Weighted clusters for the spin-1/2 Heisenberg model on the pendant-spin simple cubic lattice, J = (1, 1)

Spins 1/2 sit on the infinite simple cubic lattice with one extra site hanging from every site. Its 3D cell has two sites (A, B), and A(1,0,0) is A shifted by (1,0,0) cells. Each cell's four bonds form two symmetry classes:
class 1, J₁ = 1: A–A(1,0,0), A–A(0,1,0), A–A(0,0,1) (making a connected net)
class 2, J₂ = 1: A–B (to the pendant sites, making dimers)
H = Σ J Sᵢ·Sⱼ counts each bond once, with ħ = 1. Bound the ground-state energy per site, e.

Bounds are rounded outwards (lower ones down, upper ones up), and a tiny safety margin can shift even round values. Unless stated otherwise, gaps and percentages come from the printed numbers.

Let c₁, c₂ be the means of ⟨S·S⟩ over each class. Then e = 1.5 c₁ + 0.5 c₂. Adding angular momenta shows 3c₁ + c₂ ≥ −3/2 on a four-arm star (A, B, A(1,0,0), A(−1,0,0), A(0,1,0)). Multiplying by 0.5 gives e ≥ −0.7500.

Any state bounds e from above. These repeat a unit along the given cell vectors, perhaps with commuting or disjoint gates on top, so that interval arithmetic can evaluate them on the infinite lattice.
optimized unit | repeated by | e ≤
four unentangled spins | (1,1,0) (1,0,1) (0,1,1) | −0.5 + 10⁻⁶
four spins with 8 commuting gates exp(−iθSᶻSᶻ), one a bond, in local axes | (1,1,0) (1,0,1) (0,1,1) | −0.5952
one 16-site cluster | (2,0,0) (0,2,0) (0,0,2) | −0.5721
one 16-site cluster joined by two 4-site gates | (2,0,0) (0,2,0) (0,0,2) | −0.5914

For Anderson's cluster bound, spread one cell's total couplings, 3 for c₁ and 1 for c₂, over the matching terms in a cluster, to make an operator W. Averaged over its symmetry copies, ⟨W⟩ = 2e in the ground state, so e ≥ λ/2 for its lowest eigenvalue λ. The weights can be tuned, and other terms added with weights that cancel over equivalent places, since neither changes that average. These are six of 44 clusters tried with tuned weights, each the best trade-off of bound and simplicity in its size range, except V, picked as a weaker contrast:
I, a class-1 square with one of its 20 neighbours: A, A(1,0,0), A(1,1,0), A(0,1,0), B(0,1,0)
II, A with its seven neighbours: A, B, A(1,0,0), A(−1,0,0), A(0,1,0), A(0,−1,0), A(0,0,1), A(0,0,−1)
III, A with its seven neighbours and two further sites: A, A(−1,0,0), A(1,0,0), B, A(0,1,0), A(0,−1,0), A(0,0,1), A(0,0,−1), B(1,0,0), B(−1,0,0)
IV, a class-1 bond with eleven of its twelve neighbours: A, A(1,0,0), B, B(1,0,0), A(−1,0,0), A(0,1,0), A(0,−1,0), A(0,0,1), A(0,0,−1), A(1,1,0), A(1,−1,0), A(1,0,1), A(1,0,−1)
V, A with six of its seven neighbours and six further sites: A, A(1,0,0), A(−1,0,0), A(0,1,0), A(0,−1,0), A(0,0,1), A(0,0,−1), B(1,0,0), B(−1,0,0), B(0,1,0), B(0,−1,0), B(0,0,1), B(0,0,−1)
VI, a class-1 bond with its twelve neighbours and two further sites: A, A(1,0,0), B, B(1,0,0), A(−1,0,0), A(2,0,0), B(−1,0,0), B(2,0,0), A(0,1,0), A(0,−1,0), A(0,0,1), A(0,0,−1), A(1,1,0), A(1,−1,0), A(1,0,1), A(1,0,−1)

The table has certified lower bounds on e, with the number of free weights in brackets. The gap is from a row's best bound to the best trial state's energy, relative to that energy's magnitude, 0.5952.
cluster | sites | bonds by class | equal weights | tuned weights | added pair terms | added four-site terms | gap | seconds
I | 5 | 4+1 | −0.8844 | −0.8416 (1) | −0.8416 (2) | none free | 41% | <0.1
II | 8 | 6+1 | −0.6594 | none free | none free | none free | 11% | 0.2
III | 10 | 6+3 | −0.7170 | −0.6562 (2) | −0.6531 (6) | −0.6531 (25) | 9.7% | 1
IV | 13 | 14+2 | −0.7830 | −0.6572 (5) | −0.6532 (17) | not run | 9.7% | 2
V | 13 | 6+6 | −0.7320 | none free | none free | none free | 23% | 0.3
VI | 16 | 15+4 | −0.7994 | −0.6541 (4) | −0.6457 (14) | not run | 8.5% | 12
On VI, tuned weights close 71% of the gap from −0.7994 and added pair terms 4.1%. The 10 sites of III beat the 13 of V by 0.0789.

Number the sites of III from 1 to 10. Each row's terms share its weight evenly.
for | terms | equal weight | mean in a ground state of that W | tuned weight
c₁ | 1–2, 1–3 | 1 | −0.222 | 1
c₁ | 1–5, 1–6, 1–7, 1–8 | 2 | −0.341 | 2
c₂ | 1–4 | 1/3 | −0.274 | 0.9
c₂ | 2–10, 3–9 | 2/3 | −0.658 | 0.1
Equal weights let c₂ be −0.658 on 2–10 but −0.274 on the equivalent 1–4. Tuning gives these two terms the weights 0.050 and 0.90, and both means become −0.426 in a mixture of the tuned W's lowest states. For total Sᶻ = 0, 1, 2, 3, 4, W's lowest levels are −1.3125, −1.3125, −1.3125, −1.2853, −1.2507, and no other sector goes below the least of them. With these rounded weights, interval Cholesky factorization proves W ≥ −1.3125, so e ≥ −0.6563. The table's −0.6562 comes from a separate certificate, with the weights tuned to seven decimals.

That optimum still tells apart operators that the lattice makes equivalent. Added terms equalize the sets (a) and (b) in turn, each the best of up to four tried, using two of the four further free weights.
set | added terms | mean just before its turn | weight
(a) | S·S on 2–3 | 0.236 | −0.3
(a) | S·S on 5–6, 7–8 | 0.250 | 0.3
(b) | S·S on 2–5, 2–6, 2–7, 2–8, 3–5, 3–6, 3–7, 3–8 | 0.242 | −0.6
(b) | S·S on 5–7, 5–8, 6–7, 6–8 | 0.249 | 0.6
The four earlier weights are now 1, 2, 0.8, 0.2. With this rounding, W ≥ −1.3066, so e ≥ −0.6533, a gain of 0.003. With unrounded weights, the two steps bring 60% and 40% of the gain. The table's −0.6531 comes from a separate certificate, with all six free weights tuned to seven decimals.

The best lower bound is the table's entry for VI with added pair terms, whose certificate isn't printed. So −0.6457 ≤ e ≤ −0.5952, which is 0.0952 to 0.1457 below the unentangled state's −0.5. Quantum Monte Carlo on 1024 sites at temperature 1/40 gives an uncertified −0.6032 ± 0.0001, 84% of the way from the lower bound to the upper.
uncertified mean | optimum of cluster VI | best trial state | difference × coefficient in e
c₁ | −0.2964 | −0.2690 | 0.0411
c₂ | −0.4020 | −0.3836 | 0.0092
The last column adds up to 0.0503, which differs from cluster VI's gap of 0.0505 owing to rounding.

Retuning cluster III, without added terms, at other values of J₂ gives these bounds, beside its uncertified means:
J₂ | e ≥ | c₁ | c₂
0.25 | −0.5268 | −0.33 | −0.25
0.5 | −0.5626 | −0.32 | −0.32
0.75 | −0.6061 | −0.31 | −0.38
1.25 | −0.7123 | −0.28 | −0.47
1.5 | −0.7740 | −0.26 | −0.51
2 | −0.9113 | −0.22 | −0.58
Used as a trial state at another J₂, the original ground state has energy e + (0.5 c₂)(J₂ − 1), which can't be below that row's bound. Since e ≤ −0.5952, J₂ = 2 gives c₂ ≥ (−0.9113 + 0.5952)/0.5 ≥ −0.633 and J₂ = 0.25 gives c₂ ≤ (−0.5268 + 0.5952)/(−0.375) ≤ −0.182.